Building Bazley's bound for ¹A₁, ³T₂ and ¹T₂ in Be₄¹⁴⁺ (regular tetrahedron, R = 0.8 bohr)

Two electrons move in the continuum around fixed nuclei: Be(1), Be(2), Be(3) and Be(4) form a regular tetrahedron of edge R, where R = 0.8. In atomic units Ĥ = h₁ + h₂ + 1/r₁₂, with h = −∇²/2 − 4/r_Be(1) − 4/r_Be(2) − 4/r_Be(3) − 4/r_Be(4). Energies omit the nuclear repulsion, 6·16/0.8 = 120. The point group is Td, with Be(1) at (0.28, 0.28, 0.28), Be(2) at (−0.28, −0.28, 0.28), Be(3) at (0.28, −0.28, −0.28) and Be(4) at (−0.28, 0.28, −0.28). In each of the sectors ¹A₁ (totally symmetric), ³T₂ (transforming like z) and ¹T₂, the levels are E₀ ≤ E₁ ≤ …, with each multiplet counted once. Which configurations carry the lower bound on E₀?

Bounds are rounded outwards (lower ones down, upper ones up). Gaps and percentages come from the printed numbers.

The states of h below −8.7 are counted by the eigenvalues above 1 of its Birman–Schwinger kernel. Expanding that in 1540 Sturmians, with a bound on the rest, shows that eigenvalue number 15 is at most 0.954, so there are only 14: 3×a₁ + 3×t₂ + e. Gaussian orbitals |i⟩ approximate those, and 2×a₁ + t₂ + e more, marked °, allow for correlation. Bounds on their residuals prove h ≥ Σ eᵢ|i⟩⟨i| − 8.7(1 − P), where P projects on all 21. These are the main ones used below, with their radius about the centre of charge and their e:

orbital | √⟨r²⟩ | e
1a₁ | 0.490 | −26.539
1t₂ | 0.599 | −21.193
2a₁ | 0.916 | −13.216
2t₂ | 0.808 | −13.179
1e | 0.88 | −12.003
3t₂ | 1.2 | −10.091
3a₁ | 1.1 | −9.102
4a₁° | 0.99 | −7.062
4t₂° | 0.93 | −7.041
2e° | 1.0 | −6.209

Without repulsion a configuration has its bare energy, the sum of its e. A state with an electron outside P is only known to lie above −26.539 − 8.7 = −35.239, a ceiling on every bound from these orbitals. Bazley's projection restores part of the repulsion: by Cauchy–Schwarz, 1/r₁₂ is at least the operator that is (Q r₁₂ Q)⁻¹ on a set Q of configurations and 0 elsewhere, so that replacement lowers every level. A bound is set either by an eigenvalue of the matrix inside Q or by something left outside. Q starts from the lowest configuration. Each later step adds the lowest one outside if that holds the bound down, and otherwise the one that gains most at that step. The first few give a certificate: with their bare energies D on a diagonal and a rounded matrix M ≥ Q r₁₂ Q, completing squares in D + M⁻¹ − x leaves as many negative ones as there are eigenvalues below x. That is done with the exact M⁻¹ and shown rounded, without terms under 0.0005, and rounding M and x can leave it a little below the table's row for the same configurations. The conclusions use each table's last row, and not these short certificates.

¹A₁ has 5·6/2 (a₁⊗a₁) + 4·5/2 (t₂⊗t₂) + 2·3/2 (e⊗e) = 28 configurations. From above, 64 correlated Gaussians give −51.1678, which leaves 1.9102 to recover from bare (1a₁)².

added to Q | its bare energy | bound set by | E₀ ≥ | recovered
(1a₁)² | −26.539 − 26.539 = −53.078 | Q's matrix | −51.517 | 81.7%
(1t₂)² | −21.193 − 21.193 = −42.386 | Q's matrix | −51.397 | 88.0%
1a₁ 2a₁ | −26.539 − 13.216 = −39.755 | Q's matrix | −51.348 | 90.6%
1a₁ 4a₁° | −26.539 − 7.062 = −33.601 | Q's matrix | −51.327 | 91.7%
1t₂ 3t₂ | −21.193 − 10.091 = −31.284 | Q's matrix | −51.312 | 92.5%
(2a₁)² | −13.216 − 13.216 = −26.432 | Q's matrix | −51.308 | 92.7%
2a₁ 4a₁° | −13.216 − 7.062 = −20.278 | Q's matrix | −51.302 | 93.0%
all 28 |  | Q's matrix | −51.267 | 94.8%

For the first three, with x = −51.35:

rows of M | rows of M⁻¹, to four decimals | diagonal of D + M⁻¹ − x
0.641  −0.185  −0.161 | 1.7535  0.4615  0.2400 | 0.0255
−0.185  0.639  0.123 | 0.4615  1.7268  −0.1469 | 10.6908
−0.161  0.123  0.940 | 0.2400  −0.1469  1.1242 | 12.7192

The quadratic form is about 12.719(v₃ + 0.019v₁ − 0.012v₂)² + 10.689(v₂ + 0.043v₁)² + 0.0008v₁². Outside Q nothing is below 1a₁ 3a₁ at −35.641, so E₀ ≥ −51.35, against the table's −51.348.

³T₂ has 5·4 (a₁⊗t₂) + 4·3/2 (t₂⊗t₂) + 4·2 (t₂⊗e) = 34 configurations. From above, 128 correlated Gaussians give −46.3893, which leaves 1.3427 to recover from bare 1a₁ 1t₂.

added to Q | its bare energy | bound set by | E₀ ≥ | recovered
1a₁ 1t₂ | −26.539 − 21.193 = −47.732 | Q's matrix | −46.521 | 90.2%
1t₂ 2a₁ | −21.193 − 13.216 = −34.409 | Q's matrix | −46.491 | 92.4%
1t₂ 2t₂ | −21.193 − 13.179 = −34.372 | Q's matrix | −46.478 | 93.4%
1a₁ 3t₂ | −26.539 − 10.091 = −36.630 | Q's matrix | −46.468 | 94.1%
1t₂ 4a₁° | −21.193 − 7.062 = −28.255 | Q's matrix | −46.460 | 94.7%
1t₂ 4t₂° | −21.193 − 7.041 = −28.234 | Q's matrix | −46.453 | 95.3%
1t₂ 1e | −21.193 − 12.003 = −33.196 | Q's matrix | −46.447 | 95.7%
all 34 |  | Q's matrix | −46.429 | 97.0%

For the first three, with x = −46.479:

rows of M | rows of M⁻¹, to four decimals | diagonal of D + M⁻¹ − x
0.826  −0.149  −0.106 | 1.2570  0.1720  0.1197 | 0.0040
−0.149  1.043  0.066 | 0.1720  0.9863  −0.0460 | 13.0563
−0.106  0.066  1.018 | 0.1197  −0.0460  0.9978 | 13.1048

The quadratic form is about 13.105(v₃ + 0.009v₁ − 0.004v₂)² + 13.056(v₂ + 0.013v₁)² + 0.0007v₁². Outside Q nothing is below 1a₁ 2t₂ at −39.718, so E₀ ≥ −46.479, against the table's −46.478.

¹T₂ has 5·4 (a₁⊗t₂) + 4·5/2 (t₂⊗t₂) + 4·2 (t₂⊗e) = 38 configurations. From above, 128 correlated Gaussians give −45.6966, which leaves 2.0354 to recover from bare 1a₁ 1t₂.

added to Q | its bare energy | bound set by | E₀ ≥ | recovered
1a₁ 1t₂ | −26.539 − 21.193 = −47.732 | Q's matrix | −46.097 | 80.3%
(1t₂)² | −21.193 − 21.193 = −42.386 | Q's matrix | −46.017 | 84.3%
1a₁ 3t₂ | −26.539 − 10.091 = −36.630 | Q's matrix | −45.983 | 85.9%
1t₂ 2t₂ | −21.193 − 13.179 = −34.372 | Q's matrix | −45.954 | 87.4%
1t₂ 4t₂° | −21.193 − 7.041 = −28.234 | Q's matrix | −45.938 | 88.1%
1t₂ 1e | −21.193 − 12.003 = −33.196 | Q's matrix | −45.926 | 88.7%
1t₂ 2e° | −21.193 − 6.209 = −27.402 | Q's matrix | −45.915 | 89.3%
all 38 |  | Q's matrix | −45.878 | 91.1%

For the first three, with x = −45.985:

rows of M | rows of M⁻¹, to four decimals | diagonal of D + M⁻¹ − x
0.612  −0.168  −0.128 | 1.7846  0.4125  0.1789 | 0.0376
−0.168  0.716  0.025 | 0.4125  1.4930  0.0127 | 5.0920
−0.128  0.025  1.219 | 0.1789  0.0127  0.8389 | 10.1939

The quadratic form is about 10.194(v₃ + 0.018v₁ + 0.001v₂)² + 5.092(v₂ + 0.081v₁)² + 0.0011v₁². Outside Q nothing is below 1a₁ 2t₂ at −39.718, so E₀ ≥ −45.985, against the table's −45.983.

Taking out of the full Q every configuration with an orbital of one symmetry lowers the bounds by:

orbitals | ¹A₁ | ³T₂ | ¹T₂
a₁ | 1.811 (to bare (1a₁)²) | 1.303 (to bare 1a₁ 1t₂) | 1.854 (to bare 1a₁ 1t₂)
t₂ | 0.140 | 1.303 (to bare 1a₁ 1t₂) | 1.854 (to bare 1a₁ 1t₂)
e | 0.008 | 0.010 | 0.031

The full bounds took 17 s. In the vector that attains each (uncertified), the slack comes from the projected repulsion and from replacing h by e. Those two parts reach from the unrounded bound up to that vector's own true energy, and so need not add up to the gap to the Gaussians' upper bound. That gap is also given relative to the ionization energy (the ion's ground energy, from a separate trial function, less this level's upper bound: −26.538 + 51.167 = 24.629 for ¹A₁, −26.538 + 46.389 = 19.851 for ³T₂, −26.538 + 45.696 = 19.158 for ¹T₂).

sector | leading weights | true − projected repulsion | ⟨h₁ + h₂⟩ − bare | gap
¹A₁ | (1a₁)² 0.996, (1t₂)² 0.0024, 1a₁ 2a₁ 0.00074 | 1.8787 − 1.7699 = 0.1088 | 0.0020 | 0.0992 (0.40%)
³T₂ | 1a₁ 1t₂ 0.999, 1t₂ 2a₁ 0.00025, 1t₂ 2t₂ 0.00013 | 1.3346 − 1.2948 = 0.0398 | 0.0019 | 0.0397 (0.20%)
¹T₂ | 1a₁ 1t₂ 0.990, (1t₂)² 0.0088, 1a₁ 3t₂ 0.00043 | 1.9970 − 1.7907 = 0.2063 | 0.0022 | 0.1814 (0.95%)